Is there a bond in the 10mσ state of CH⁶⁺?

An electron in ℝ³ has H = −½Δ − 6/r_A − 1/r_B in atomic units, with A and B fixed R apart. In ξ = (r_A+r_B)/R and η = (r_B−r_A)/R, the level that becomes 10m in the united atom, 10mσ, has axial angular momentum m = 0, no node in ξ and 9 nodes in η. With its energy E(R), does W = E + 6/R have a well, or dip under its limit at infinite R?

Bounds are rounded outwards (lower ones down, upper ones up), with the well's depth rounded down and distances after "good to" up. The percentage comes from the printed numbers.

The levels 1sσ, 2pσ, … differ only in η nodes and never cross. At large R the first 9 go to A's n = 1 to 8 and B's n = 1, so 10mσ ends at −2/9 on A, with n = 9 and parabolic numbers n₁ = 0, n₂ = 8. There W ≈ −2/9 + 5/R − 18/R² − 342/R³ (uncertified), which repels at long range through the charges 1 and 5 of the fragments.

With E = −2p²/R², 2r_Ar_B(H−E) is the sum of X = −∂(ξ²−1)∂ + p²(ξ²−1) − 7Rξ on ξ > 1 and Y = −∂(1−η²)∂ + p²(1−η²) − 5Rη on |η| < 1. X's lowest eigenvalue α and Y's tenth β grow with p and cancel at the level, so 10mσ lies above a trial energy exactly when α + β > 0 there. On Laguerre and Legendre series, X and Y are diagonal plus a sum of squares. Dropping the squares beyond a cut gives exact floors under α and β, and zeroing the coefficients beyond it gives ceilings.
An uncertified scan of the curve suggests three distances, and their energies the trial value W = −0.141, where p² = 3R + 0.0705R²:
R = 30, p² ≈ 153.45: α ≥ −194.3 and β ≥ 195.6, so α + β ≥ 1.3.
R = 35, p² ≈ 191.36: α ≤ −226.6 and β ≤ 226.0, so α + β ≤ −0.6.
R = 40, p² ≈ 232.80: α ≥ −259.2 and β ≥ 259.7, so α + β ≥ 0.5.
So W is under −0.141 at 35 but above it at 30 and 40, and has a minimum between. Shorter cuts at N Laguerre and L Legendre terms show how many that takes:
N | L | W(30) ≥ | W(35) ≤ | W(40) ≥ | well? | time
2 | 13 | −0.5040 | −0.0801 | −1.4583 | undecided | 7 ms
2 | 15 | −0.3220 | −0.1082 | −0.8473 | undecided | 7 ms
2 | 17 | −0.2213 | −0.1288 | −0.5011 | undecided | 10 ms
2 | 19 | −0.1646 | −0.1407 | −0.2552 | undecided | 10 ms
3 | 21 | −0.1378 | −0.1432 | −0.1396 | yes | 10 ms
3 | 24 | −0.1364 | −0.1435 | −0.1394 | yes | 10 ms

Closer triples narrow it. W(34) is at least 0.00039 under W(33) and 0.00032 under W(35). W(34) is at least 1.0×10⁻⁵ under W(33.8) and 1.8×10⁻⁵ under W(34.2). W(33.96) is at least 2.6×10⁻⁷ under W(33.94) and 3.5×10⁻⁸ under W(33.98). So a minimum lies within 0.02 of 33.96, where W ≤ −0.1439.

Here are more enclosures along 10mσ. The kinetic energy T, and W's slope, which the virial theorem gives as −(W+T)/R from unrounded values, are uncertified.
R | E | W + 2/9 | T | slope
20 | [−0.321, −0.320] | [0.201, 0.203] | 0.489 | −0.023
27 | [−0.342, −0.341] | [0.102, 0.104] | 0.314 | −0.0072
34 | [−0.321, −0.320] | [0.077, 0.079] | 0.143 | 2×10⁻⁵
42 | [−0.281, −0.280] | [0.084, 0.086] | 0.106 | 0.00075
49.2 | [−0.256, −0.255] | [0.088, 0.090] | 0.134 | −1×10⁻⁵
54 | [−0.251, −0.250] | [0.082, 0.084] | 0.206 | −0.0012
85 | [−0.238, −0.237] | [0.054, 0.056] | 0.218 | −0.00060

To cover the gaps between these points, note that the product RE falls as R grows, with slope −T. So a floor under E at R keeps W ≥ −0.153 inwards as far as (RE + 6)/(−0.153):
E(49.2) ≥ −0.256 gives RW ≥ −6.5952, good to 43.2.
E(43.2) ≥ −0.276 gives RW ≥ −5.9232, good to 38.8.
E(38.8) ≥ −0.295 gives RW ≥ −5.446, good to 35.6.
E(35.6) ≥ −0.3118 gives RW ≥ −5.10008, good to 33.4.
E(33.4) ≥ −0.3235 gives RW ≥ −4.8049, good to 31.5.
E(31.5) ≥ −0.332 gives RW ≥ −4.458, good to 29.2.
E(29.2) ≥ −0.339 gives RW ≥ −3.8988, good to 25.5.
E(25.5) ≥ −0.343 gives RW ≥ −2.7465, good to 18.
E(18) ≥ −0.302 gives RW ≥ 0.564, good to 0.
That is 9 steps. W ≥ −0.1455 takes 22 steps (0.2 s). W ≥ −0.1442 takes 49 steps (0.4 s).

So the least W for R ≤ 49.2 is in [−0.1442, −0.1439], a gap of 2.9% of the depth 0.0102 that comes next. Leaving the well outwards costs at least 0.0102 hartree, as W(49.2) ≥ −0.1337. Its bottom is at least 0.078 above −2/9, so this well is only metastable.